Lehmann's bounds on three ¹Σ⁺ levels of NLi⁸⁺ at R = 0.4 bohr

Two electrons move in the continuum around fixed nuclei: N and Li are a distance R apart, where R = 0.4. In atomic units Ĥ = h₁ + h₂ + 1/r₁₂, with h = −∇²/2 − 7/r_N − 3/r_Li. Energies omit the nuclear repulsion, 21/0.4 = 52.5. The point group is C∞v, of whose rotations about the z axis only multiples of 45° are used to sort the states. In the sector ¹Σ⁺ (totally symmetric), the levels are E₀ ≤ E₁ ≤ …, with each multiplet counted once. Enclose the lowest few together.

Energy bounds are rounded outwards (lower ones and ρ down, upper ones up), and certified gaps are rounded up. Heights above E₀ and their percentages come from the printed bounds.

The states of h below −4.2 are counted by the eigenvalues above 1 of its Birman–Schwinger kernel. Expanding that in 1300 Sturmians, with a bound on the rest, shows that eigenvalue number 15 is at most 0.89, so there are only 14: 6×σ + 3×π + δ. Gaussian orbitals |i⟩ approximate those, and 7×σ + 3×π + δ more, marked °, allow for correlation. Bounds on their residuals prove h ≥ Σ eᵢ|i⟩⟨i| − 4.2(1 − P), where P projects on all 29. These are the main ones used below, with their radius about the centre of charge, their mean inverse distance from each kind of centre (which shows where they sit) and their e:

orbital | √⟨r²⟩ | ⟨1/r_N⟩ | ⟨1/r_Li⟩ | e
1σ | 0.261 | 6.92 | 2.75 | −32.260
2σ | 0.491 | 2.68 | 3.87 | −14.991
3σ | 0.819 | 1.96 | 1.31 | −9.737
4σ | 1.2 | 1.13 | 1.36 | −6.087
5σ | 1.1 | 1.22 | 1.27 | −5.843
6σ | 1.7 | 0.94 | 0.72 | −4.676
7σ° | 1.2 | 1.51 | 2.36 | −2.526

Without repulsion a configuration has its bare energy, the sum of its e. A state with an electron outside P is only known to lie above −32.260 − 4.2 = −36.460, a ceiling on every bound from these orbitals. Bazley's projection restores part of the repulsion: by Cauchy–Schwarz, 1/r₁₂ is at least the operator that is (Q r₁₂ Q)⁻¹ on a set Q of configurations and 0 elsewhere, so that replacement lowers every level.

Alone in Q, a configuration is lifted by 1/⟨r₁₂⟩, which is less than its true ⟨1/r₁₂⟩, while the others stay at their bare energies. The lowest few are:

sector | configuration | bare | ⟨r₁₂⟩ | bare + 1/⟨r₁₂⟩ | ⟨1/r₁₂⟩
¹Σ⁺ | (1σ)² | −32.260 − 32.260 = −64.520 | 0.3130 | −61.33 | 4.34
¹Σ⁺ | 1σ 2σ | −32.260 − 14.991 = −47.251 | 0.5019 | −45.26 | 2.75
¹Σ⁺ | 1σ 3σ | −32.260 − 9.737 = −41.997 | 0.7589 | −40.68 | 1.85
¹Σ⁺ | 1σ 4σ | −32.260 − 6.087 = −38.347 | 1.209 | −37.52 | 1.12
¹Σ⁺ | 1σ 5σ | −32.260 − 5.843 = −38.103 | 1.020 | −37.12 | 1.23
¹Σ⁺ | 1σ 6σ | −32.260 − 4.676 = −36.936 | 1.575 | −36.30 | 0.896
¹Σ⁺ | 1σ 7σ° | −32.260 − 2.526 = −34.786 | 1.104 | −33.88 | 1.43

That projection supplies a ρ ≤ Eₙ. Take the lowest n Ritz functions ψ of K correlated Gaussians, with upper bounds λ and residuals r = (Ĥ − λ)ψ. If their matrix of (Ĥ − x)(Ĥ − ρ) has k negative eigenvalues, then at least k levels lie between x and ρ, so Eₙ₋ₖ > x. That is Lehmann's bound. Even with half its kinetic energy, h is certified to stay above −58. So with T the electrons' kinetic energy and any s > 0, Ĥ + c ≥ (T + s)/2 for c = 116 + s/2. Dividing the product by Ĥ + c gives a weighted bound, in which (ρ + c)μ takes the place of ‖r‖² when x is near λ, for a certified μ ≥ 2⟨r|(T + s)⁻¹|r⟩. For comparison, "one by one" estimates the gap from applying that to single functions from the top down, each taking as its ρ the better of the result for the level above and Bazley's bound on it.

¹Σ⁺ has 13·14/2 (σ⊗σ) + 6·7/2 (π⊗π) + 2·3/2 (δ⊗δ) = 115 configurations. With Q made from the lowest orbitals:

orbitals | size of Q | E₀ ≥ | E₁ ≥ | E₂ ≥ | E₃ ≥
1 | 1 | −61.325 | −47.251 | −41.997 | −38.347
2 | 3 | −61.244 | −45.192 | −41.997 | −38.347
4 | 4 | −61.229 | −45.189 | −41.997 | −38.347
5 | 7 | −61.155 | −45.184 | −40.614 | −38.347
7 | 16 | −61.138 | −45.105 | −40.607 | −37.475
14 | 28 | −61.113 | −45.099 | −40.547 | −37.473
21 | 61 | −60.993 | −44.956 | −40.432 | −37.374
29 | 115 | −60.590 | −44.737 | −40.307 | −37.304

Take n = 3, ρ = −37.31, s = 20 and c = 126. In brackets is each Ritz value's gap to its weighted lower bound, with both rounded outwards:

K | λ₀ | λ₁ | λ₂ | seconds
12 | −60.166 (1.600) | −44.001 (13.769) | −39.864 (15.400) | 0.7
24 | −60.275 (0.474) | −44.509 (2.544) | −40.184 (3.546) | 1.4
48 | −60.316 (0.059) | −44.591 (0.338) | −40.239 (0.739) | 2.8
96 | −60.3218 (0.0055) | −44.602 (0.034) | −40.249 (0.054) | 7.1
192 | −60.32235 (0.00048) | −44.6030 (0.0032) | −40.2501 (0.0062) | 24
384 | −60.322395 (0.000077) | −44.60309 (0.00046) | −40.25017 (0.00078) | 94

At K = 384, the certified gaps compare with the estimates from the matrix's diagonal alone:

level | ‖r‖²/(ρ − λ) | unweighted gap | μ(ρ + c)/(ρ − λ) | weighted gap | one by one
E₀ | 11.7/23.012395 ≈ 0.51 | 0.52 | 1.98×10⁻⁵·88.69/23.012395 ≈ 7.6×10⁻⁵ | 0.000077 | 0.00010
E₁ | 11.2/7.29309 ≈ 1.5 | 1.6 | 3.66×10⁻⁵·88.69/7.29309 ≈ 0.00045 | 0.00046 | 0.00072
E₂ | 13.8/2.94017 ≈ 4.7 | 4.8 | 2.56×10⁻⁵·88.69/2.94017 ≈ 0.00077 | 0.00078 | 0.00077

level | leading configurations (uncertified) | best enclosure | height above E₀
E₀ | (1σ)² over 99% | [−60.322472, −60.322395] | —
E₁ | 1σ 2σ 98% | [−44.60355, −44.60309] | [15.718845, 15.719382] (±0.0017%)
E₂ | 1σ 3σ 98% | [−40.25095, −40.25017] | [20.071445, 20.072302] (±0.0021%)